Three strictly correlated electrons in a power-law cloud

In continuous three-dimensional space, three electrons have a density ρ ∝ (1 + r²/4)⁻⁴. Pairs at distance d repel with w = 1/d. V is the least mean repulsion of any plan, a joint distribution of the 3 positions with density ρ.

Bounds on V are rounded outwards (lower ones down, upper ones up), and percentages come from the printed numbers.

A first bound uses only ∫r²ρ = 3·4 = 12. As Σ_{i<j} d² = 3Σ|r_i|² − |Σr_i|², the mean d² of the 3 pairs is at most 1·12 = 12, and since w is falling and convex in d², V is at least 3 times w at that d²: V ≥ 0.86.

Upper bounds. The mean number N(r) within r is 1, 2 at r = 1.15, 1.87. Cut ρ into 1200 thin shells of equal weight, deal them into 400 equally likely configurations, optimize each one's angles and rotate it at random. Placing electrons at N(r) = t, 1 + t, 2 + t for 0 < t < 1 gives V ≤ 1.12001, the zigzag t, 2 − t, 2 + t gives 1.08858, and annealing the deal gives 1.08149 (2 s).

Lower bounds. Suppose w ≥ g = u(r) + u(r′) + Σ_{l≤L} K_l(r, r′) P_l(cos θ) at all radii and mutual angles θ, where each kernel K_l is positive semidefinite. Summed over all pairs and self-pairs, its term is a sum of squared multipole moments, which average at least those of ρ (zero for l > 0). So V ≥ 2∫ρu + ½∬ρρK₀ − ½Σ∫ρK_l(r, r). A semidefinite program finds g in 18 radial splines, and interval arithmetic checks it everywhere, lowering it slightly where needed. Gaps to the best plan are relative to its repulsion:
L | unknowns | V ≥ | gap | time | g at r = r′ = 1.5
0 | 171 | 0.97049 | 10% | 5 s | 0.333
1 | 342 | 1.08091 | 0.054% | 8 s | 0.449 + 0.129 cos θ
2 | 513 | 1.08092 | 0.053% | 11 s | 0.449 + 0.129 cos θ
3 | 684 | no gain | 0.053% | 11 s | 0.449 + 0.129 cos θ
Terms of g under 0.0005 in size are left out.

So 1.08092 ≤ V ≤ 1.08149. What follows is uncertified.

The bound's derivative approximates the Kantorovich potential v = δV/δρ; a trap −v would balance the repulsion. The last three columns are averages over the best plan, for an electron at r and for the count within r:
r | N(r) | ρ | v − v(3.3) | r² × outward force | distance to nearest neighbour | count's variance
0.57 | 0.20 | 0.22 | 0.624 | 0.07 | 2.2 | 0.16
0.9 | 0.60 | 0.15 | 0.541 | 0.22 | 2.0 | 0.24
1.1 | 0.91 | 0.11 | 0.486 | 0.34 | 2.0 | 0.38
1.3 | 1.23 | 0.074 | 0.430 | 0.48 | 2.2 | 0.26
1.5 | 1.54 | 0.051 | 0.374 | 0.62 | 2.3 | 0.25
1.7 | 1.81 | 0.035 | 0.320 | 0.76 | 2.5 | 0.47
2 | 2.14 | 0.019 | 0.244 | 0.97 | 2.4 | 0.40
2.3 | 2.38 | 0.010 | 0.176 | 1.14 | 2.5 | 0.31
3.3 | 2.79 | 0.0016 | 0 | 1.53 | 3.6 | 0.16

How closely the rounded series for g follow w at r = r′ = 1.5:
θ | w | L = 1 | L = 2 | L = 3
15° | 2.554 | 0.574 | 0.574 | 0.574
30° | 1.288 | 0.561 | 0.561 | 0.561
45° | 0.871 | 0.540 | 0.540 | 0.540
60° | 0.667 | 0.514 | 0.514 | 0.514
75° | 0.548 | 0.482 | 0.482 | 0.482
90° | 0.471 | 0.449 | 0.449 | 0.449
105° | 0.420 | 0.416 | 0.416 | 0.416
120° | 0.385 | 0.385 | 0.385 | 0.385
150° | 0.345 | 0.337 | 0.337 | 0.337
180° | 0.333 | 0.320 | 0.320 | 0.320

Each program's dual is a relaxed pair distribution. In any plan 3 + 2⟨Σ_{i<j} P_l(cos θ)⟩ is a mean square, but these distributions need to keep it nonnegative only for l ≤ L:
l | L = 1 | L = 2 | L = 3 | plan
1 | 0.2 | 0.2 | 0.2 | 0.1
2 | 2.4 | 2.4 | 2.4 | 2.5
3 | 5 | 5 | 5 | 5
4 | 1.8 | 1.9 | 1.8 | 2.5
5 | 2.9 | 2.9 | 2.9 | 2.4
6 | 4 | 4 | 4 | 4

Some of the plan's configurations, as radii and angles from the outermost, with their repulsion before rounding:
2.2 at 0°, 2.2 at 128°, 0.45 at 115°: repulsion 1.07
2.0 at 0°, 2.0 at 120°, 0.67 at 119°: repulsion 1.13
3.0 at 0°, 1.3 at 113°, 0.83 at 101°: repulsion 1.07
8.6 at 0°, 0.97 at 94°, 0.95 at 91°: repulsion 0.754
3.2 at 0°, 1.1 at 107°, 1.0 at 104°: repulsion 1.05